The best order of 6 unequal ions in a linear harmonic trap

6 classical particles move on the x axis: 2 of kind A (charge q = 3, trap energy x²), 1 of kind B (charge q = 4, trap energy x²) and 3 of kind C (charge q = 4, trap energy 1.5x²). A pair at distance r adds qq′/r. Find the order in the ground state, and enclose its energy E₀.

Bounds, including the cost of other orders, are rounded outwards (lower ones down, upper ones up), and the closest rival's energy down and its slack up. Percentages come from the printed bounds.

Clusters first. Write each trap energy as kx²/2. The k total 15, so Lagrange's identity bounds the trap energy below by Σ_pairs kk′r²/30, and each pair can be minimized alone.
pair | number | energy | best r | minimum
AA | 1 | (2/15)r² + 9/r | 3.232 | 4.1774
AB | 2 | (2/15)r² + 12/r | 3.557 | 5.0606
AC | 6 | (1/5)r² + 12/r | 3.107 | 5.7929
BC | 3 | (1/5)r² + 16/r | 3.42 | 7.0176
CC | 3 | (3/10)r² + 16/r | 2.988 | 8.0332
So E₀ ≥ 94.20. The sum of a triple's three such pair energies has the minimum (certified as below) AAB 15.755 (×1), ACA 17.232 (×3), ACB 19.340 (×6), ACC 21.641 (×6), BCC 24.100 (×3), CCC 26.888 (×1). Each pair lies in 4 triples, and dividing the total by 4 gives E₀ ≥ 103.13. The 15 clusters of 4, divided by 6, give 110.01. The 6 clusters of 5, divided by 4, give 115.69.

In a fixed order each pair energy is convex in x′ − x, so it lies above its tangent at trial positions, a constant force qq′/r². The particles then decouple. With G the net force on one from the others, minimizing kx²/2 − Gx gives E ≥ E_trial − Σ (kx − G)²/(2k) for that whole order. Take ACCCAB at −3.58, −1.99, −0.54, 0.86, 2.23, 3.87. For each later particle, a row gives the distance, the pair energy and the force on that particle.
A₁ | 1.59, 7.54717, 4.7466 | 3.04, 3.947368, 1.2985 | 4.44, 2.702703, 0.6087 | 5.81, 1.549053, 0.2666 | 7.45, 1.610738, 0.2162
C₂ | 1.45, 11.034483, 7.61 | 2.85, 5.614035, 1.9698 | 4.22, 2.843602, 0.6738 | 5.86, 2.730375, 0.4659
C₃ | 1.4, 11.428571, 8.1633 | 2.77, 4.33213, 1.5639 | 4.41, 3.628118, 0.8227
C₄ | 1.37, 8.759124, 6.3935 | 3.01, 5.315615, 1.766
A₅ | 1.64, 7.317073, 4.4616
particle | G | kx | slack
A₁ | −7.1366 | −7.16 | 0.00014
C₂ | −5.9729 | −5.97 | 1.4×10⁻⁶
C₃ | −1.6414 | −1.62 | 7.6×10⁻⁵
C₄ | 2.5823 | 2.58 | 8.8×10⁻⁷
A₅ | 4.4362 | 4.46 | 0.00014
B₆ | 7.7324 | 7.74 | 1.4×10⁻⁵
The rows' pair energies sum to 17.357032 + 22.222495 + 19.388819 + 14.074739 + 7.317073, and the trap adds 40.253150. The minimum for ACCCAB is therefore in [120.61293, 120.61331].

trial for ACCCAB | lower | upper | gap/E₀
equal spacing 1.5 from −3.65, matched to the equilibrium | 118.3 | 121.0 | 2.2%
equilibrium rounded to 0.1 | 120.01 | 120.68 | 0.56%
equilibrium rounded to 0.01 | 120.61293 | 120.61331 | 0.00032%
equilibrium rounded to 0.001 | 120.613148 | 120.613218 | 5.8×10⁻⁵%
Measured from the final upper bound, the cluster bounds leave 22%, 14%, 8.8% and 4.1%.

The closest rival, AACCCB, taken at −3.693, −2.283, −0.926, 0.473, 1.93, 3.761, has the unbalanced forces 0.005, −0.008, −0.003, 0.01, −0.008, 0.003, so it can't go below its energy less its slack, 120.61851 − 0.00006 = 120.61845. Certifying all 30 orders (up to reflection) at their equilibria, in interval arithmetic, took 0.04 s. The table has the lowest 14 and the highest two.
rank | order | spacings | E, at least
1 | ACCCAB | 1.59, 1.45, 1.40, 1.37, 1.64 | 120.613210
2 | AACCCB | 1.41, 1.36, 1.40, 1.46, 1.83 | 120.61850
3 | ACACCB | 1.57, 1.30, 1.26, 1.45, 1.83 | 121.402
4 | ACCACB | 1.58, 1.44, 1.26, 1.31, 1.81 | 121.410
5 | BACCAC | 1.64, 1.36, 1.39, 1.31, 1.42 | 122.23
6 | BAACCC | 1.62, 1.22, 1.27, 1.41, 1.59 | 122.59
7 | BACACC | 1.63, 1.36, 1.26, 1.27, 1.58 | 122.77
8 | ABCCCA | 1.51, 1.52, 1.40, 1.45, 1.59 | 122.91
9 | BCACAC | 1.81, 1.30, 1.26, 1.30, 1.42 | 123.04
10 | BCCAAC | 1.82, 1.44, 1.25, 1.17, 1.41 | 123.06
11 | BCAACC | 1.81, 1.29, 1.13, 1.26, 1.57 | 123.61
12 | ABCCAC | 1.50, 1.51, 1.39, 1.31, 1.42 | 124.54
13 | ABACCC | 1.49, 1.36, 1.27, 1.41, 1.59 | 124.89
14 | ABCACC | 1.50, 1.51, 1.26, 1.27, 1.58 | 125.08
29 | CABACC | 1.39, 1.26, 1.24, 1.25, 1.56 | 129.07
30 | CAABCC | 1.39, 1.15, 1.23, 1.37, 1.56 | 129.21
The first equilibrium's energy is at most 120.613211. So 120.613210 ≤ E₀ ≤ 120.613211, and the ground state is ACCCAB. Any inequivalent order costs at least 0.0052 more, about 0.0043% of E₀.